Temple's bound for an excited level of LiHeH⁵⁺ as a bent triatomic

Nuclei 1–3, of charges 3, 2, 1, are fixed in the xy plane with R₁₂ = 2.5, R₂₃ = 2.5 and an angle of 45° at 2, which the x axis bisects. An electron in ℝ³, at distances r₁, r₂, r₃ from them, has H = −½Δ − 3/r₁ − 2/r₂ − 1/r₃ in atomic units. We enclose the lowest level E that transforms like z under Cs, about the centroid, from a trial function's mean ⟨H⟩ and variance σ².

Bounds are rounded outwards (lower ones down, upper ones up), and gaps come from the printed numbers. Each basis's ⟨H⟩ and Eckart's numerator are rounded up, and ρ and Eckart's denominator down.

The point group is Cs, and no two sites are equivalent. The distances, which the sums use unrounded, are
site | to 1 | to 2 | to 3 | others' charge/distance, summed
1 | 0 | 2.5 | 1.91 | 1.32
2 | 2.5 | 0 | 2.5 | 1.60
3 | 1.91 | 2.5 | 0 | 2.37

All trial functions below have E's symmetry. If ρ is at most the next level of that symmetry, then ⟨(H−E)(H−ρ)⟩ ≥ 0, so E ≥ ⟨H⟩ − σ²/(ρ − ⟨H⟩) once ⟨H⟩ < ρ. Birman–Schwinger with N Sturmian shells on each of the 3 sites and a bounded tail certifies these floors under the first three such levels:
N | lowest | second | third | time
2 | −3.14 | −2.72 | −2.33 | 30 ms
4 | −2.46 | −1.88 | −1.60 | 30 ms
6 | −2.40 | −1.79 | −1.56 | 50 ms
8 | −2.39 | −1.78 | −1.56 | 0.1 s
12 | −2.39 | −1.78 | −1.55 | 1.4 s
14 | −2.382 | −1.770 | −1.550 | 3.3 s
So take ρ = −1.77.

Now give each site Gaussians with exponents 0.025×2.5ʲ, j = 0–16 for p, 0–7 for d and 2–5 for f, and keep their combinations of that symmetry; the interval integrals take 1.9 s. Temple uses the Ritz vector, and Lehmann's bound is Temple's maximized over the basis, which grows in j or in angular momentum, whichever gives the smaller σ². The split is the percentage of σ² within 0.08 of a site, from 0.08 to 0.8, and beyond 0.8 (uncertified).
basis | size | ⟨H⟩ | σ² ≤ | split | Temple | Lehmann | its gap/(−E)
p, j≤4 | 15 | −2.315 | 0.279 | 1/65/34 | −2.83 | −2.71 | 17%
p, j≤6 | 21 | −2.335 | 0.0999 | 6/32/62 | −2.52 | −2.49 | 6.5%
pd, j≤6 | 63 | −2.3772 | 0.0411 | 13/62/25 | −2.445 | −2.432 | 2.3%
pd, j≤8 | 75 | −2.3775 | 0.0136 | 14/12/74 | −2.400 | −2.394 | 0.69%
pdf, j≤8 | 111 | −2.38007 | 0.00374 | 51/21/28 | −2.3863 | −2.3852 | 0.22%
pdf, j≤11 | 120 | −2.38007 | 0.00139 | 5/18/77 | −2.3824 | −2.3816 | 0.064%
pdf, j≤16 | 135 | −2.38007 | 0.00136 | 3/18/79 | −2.3823 | −2.3815 | 0.060%
In the last row Temple's bound is 0.00136/0.610 ≈ 0.0022 under ⟨H⟩, and doesn't beat the Sturmian floor −2.382.

Raising the top exponent from 6.1 to 38 divides σ² by 3.0 and lifts Temple's bound by 0.045, while the unrounded ⟨H⟩ moves by 0.0003. In the row pdf, j≤16, Lehmann's vector cuts Temple's error, measured from −2.38007, 1.6-fold although only 89% of it is the wanted state; 11% is the last row's second Ritz state, at −1.77.

Leaving out some of the 135 functions moves the two unrounded bounds as follows:
left out | ⟨H⟩ rises by | Lehmann falls by
j>8 | 3.5×10⁻⁶ | 0.0037
exponents up to 0.0625 | 1.1×10⁻⁵ | 6.8×10⁻⁵
d | 0.033 | 0.026
f | 0.0025 | 0.0042
those on {1} | 0.15 | 0.093
those on {2} | 0.0091 | 0.0047
those on {3} | 0.0019 | 0.0066

The second level's floor from N = 2, −2.72, is under E itself and can't serve as ρ. With ρ = −1.88 from N = 4, Temple's last gap would be 0.0027 in place of 0.0022. Lehmann's method with two levels under ρ = −1.55 gives E ≥ −2.3813. Its floor for the second level of this symmetry is no better than the Sturmian one, which, with the second Ritz value, puts that level in [−1.7700, −1.7689], which is [0.6100, 0.6124] above E. By Eckart's inequality, at most (⟨H⟩ − E)/(ρ − E) ≤ 0.0013/0.611 ≤ 0.0022 of the last Ritz vector's squared norm lies outside the true state. Altogether −2.3813 ≤ E ≤ −2.38007.